An electron outside a charged metal sphere

The sphere has radius a = 15 and charge 1, and the electron has ℓ = 2. At height z, with the centrifugal term included, v = 0.25/z − 0.25/(z + 30) − 10.5/(z + 15)² + 1/(z + 15). In atomic units H = −½ d²/dz² + V on the continuum z > 0, with a hard wall at 0 and V = −v. Enclose E, the second level.

Bounds are rounded outwards (lower ones down, upper ones up). Gaps come from the printed numbers.

Near 0, v ≈ 0.25/z + 7/600, and far out v ≈ 1/(z + 15) − 3/(z + 15)² + 1687.5/(z + 15)⁴.

Some values, each from the unrounded v:
z | z·v | V
0.6 | 0.258 | −0.429
2 | 0.279 | −0.140
5 | 0.333 | −0.0666
10 | 0.420 | −0.0420
20 | 0.550 | −0.0275
30 | 0.636 | −0.0212
50 | 0.739 | −0.0148
100 | 0.848 | −0.00848

Temple's E ≥ ⟨H⟩ − variance/(ρ − ⟨H⟩) needs a floor ρ under all but two levels. Counting nodes in a staircase below V gives ρ = −0.01472.

Lehmann's and Ritz's bounds from z (1 + (α − 0.25)z)exp(−αz), with a geometric sequence of α chosen afresh in each row. The moments (uncertified) are Ritz's, and the variance is that of the mixture with the highest Temple bound. Gaps are relative to the binding at the best upper bound.
functions | first α | ratio | ⟨z⟩ | ⟨v⟩ | variance | lower | upper | gap/binding | seconds, given the α
2 | 0.15 | 2 | 21.0 | 0.0335 | 6.9e-7 | −0.022310 | −0.022217 | 0.0042 | 0.02
3 | 0.17 | 1.2 | 20.6 | 0.0337 | 1.1e-7 | −0.0222508 | −0.0222426 | 3.7e-4 | 0.02
4 | 0.1 | 1.5 | 20.4 | 0.0337 | 2.0e-7 | −0.0222520 | −0.0222467 | 2.4e-4 | 0.03
6 | 0.1 | 1.2 | 20.4 | 0.0338 | 6.2e-10 | −0.022248562 | −0.022248484 | 3.5e-6 | 0.03
9 | 0.1 | 1.2 | 20.4 | 0.0338 | 4.3e-13 | −0.022248486984 | −0.022248486927 | 2.6e-9 | 0.04

So −0.022248486984 ≤ E ≤ −0.022248486927. Half of the variance comes from z < 7.8 with two functions, and from z < 8.2 with 9. The state is bound by about 605 meV, 1.1 nm above the wall on average.

Varying a:
a | lower | upper
5.25 | −0.029523 | −0.029522
10.5 | −0.025010 | −0.025009
15 | −0.022249 | −0.022248
21 | −0.019681 | −0.019680
42 | −0.015099 | −0.015098